Four strictly correlated electrons in a row of two Gaussian dots

On a continuous line, the density ρ is a sum of normalized peaks, with weights 1 for exp(−0.25x²) and 3 for exp(−0.25(x − 3)²). Pairs at distance d repel with w = 1/(d + 1). V is the least mean repulsion of any plan, a joint distribution of the four positions with density ρ.

Bounds on the repulsion are rounded outwards (lower ones down, upper ones up), but the terms of a sum to the nearest. Gaps come from the printed numbers.

Let N(x) be the mean number to the left of x. For falling, convex w, Seidl's plan is optimal (Colombo, De Pascale and Di Marino): draw t uniformly from (0, 1), and put the electrons where N(x) = t, t + 1, t + 2 and t + 3. It keeps the count in every interval as steady as whole numbers allow. Here the electrons' territories meet at x = 1.01, 2.44 and 3.62.

To bound its energy, cut t into K equal slices. Since w is convex, a pair's mean repulsion in a slice is at least w at its mean distance (Jensen), and at most the chord of w there, drawn across all distances that the positions' ranges allow (w at the least, if they are unbounded). For K = 5, with the chords from unrounded positions:
t | ranges of the positions | mean positions | repulsion ≥ | ≤
0 to 0.2 | −∞ to −1.21, 1.01 to 1.36, 2.44 to 2.68, 3.62 to 3.89 | −1.99, 1.19, 2.56, 3.75 | 0.2392 + 0.1802 + 0.1484 + 0.4219 + 0.2809 + 0.4566 ≥ 1.727 | 1.871
0.2 to 0.4 | −1.21 to −0.44, 1.36 to 1.67, 2.68 to 2.91, 3.89 to 4.19 | −0.800, 1.516, 2.791, 4.035 | 0.3016 + 0.2178 + 0.1714 + 0.4396 + 0.2842 + 0.4456 ≥ 1.860 | 1.888
0.4 to 0.6 | −0.44 to 0.13, 1.67 to 1.95, 2.91 to 3.13, 4.19 to 4.57 | −0.15, 1.81, 3.02, 4.37 | 0.3378 + 0.2398 + 0.1812 + 0.4525 + 0.2809 + 0.4255 ≥ 1.917 | 1.944
0.6 to 0.8 | 0.13 to 0.60, 1.95 to 2.20, 3.13 to 3.37, 4.57 to 5.12 | 0.372, 2.076, 3.251, 4.825 | 0.3698 + 0.2578 + 0.1834 + 0.4598 + 0.2667 + 0.3885 ≥ 1.926 | 1.956
0.8 to 1 | 0.60 to 1.01, 2.20 to 2.44, 3.37 to 3.62, 5.12 to ∞ | 0.81, 2.32, 3.49, 5.74 | 0.3984 + 0.2717 + 0.1686 + 0.4608 + 0.2262 + 0.3077 ≥ 1.833 | 2.012

Averaging over the slices, with the last upper bound standing for V in gap/V:
K | V ≥ | V ≤ | gap/V | time
1 | 1.82 | 3.81 | 107% | 0.01 s
2 | 1.84 | 2.28 | 24% | 0.01 s
5 | 1.8526 | 1.9342 | 4.4% | 0.02 s
20 | 1.8559 | 1.8647 | 0.47% | 0.07 s
100 | 1.85643 | 1.85732 | 0.048% | 0.3 s
500 | 1.856483 | 1.856597 | 0.0061% | 2 s

The dual certificate is the Kantorovich potential u, whose slope at x is the leftward force from the other electrons when one is at x. With u(−∞) = 0, uncertified and from unrounded positions:
x | ρ | N(x) | the others | u′ | u
−3 | 0.030 | 0.017 | 1.0, 2.5, 3.6 | 0.08 | 0.49
−2 | 0.11 | 0.079 | 1.2, 2.5, 3.7 | 0.11 | 0.58
−1 | 0.24 | 0.247 | 1.4, 2.7, 4.0 | 0.16 | 0.72
0 | 0.37 | 0.551 | 1.9, 3.1, 4.5 | 0.21 | 0.90
1 | 0.53 | 0.996 | 2.4, 3.6, 7.3 | 0.26 | 1.14
2 | 0.76 | 1.641 | 0.2, 3.2, 4.7 | 0.15 | 1.33
3 | 0.88 | 2.483 | −0.2, 1.8, 4.3 | −0.08 | 1.37
4 | 0.66 | 3.278 | −0.9, 1.5, 2.8 | −0.31 | 1.16
5 | 0.31 | 3.764 | 0.5, 2.2, 3.3 | −0.24 | 0.88
6 | 0.089 | 3.949 | 0.9, 2.4, 3.6 | −0.16 | 0.68

Moving the peaks, with their shapes fixed (K = 200):
centres | V ≥ | V ≤
0, 1.5 | 2.11677 | 2.11721
0, 2.25 | 1.98982 | 1.99022
0, 4.5 | 1.63894 | 1.63926
0, 6 | 1.50253 | 1.50282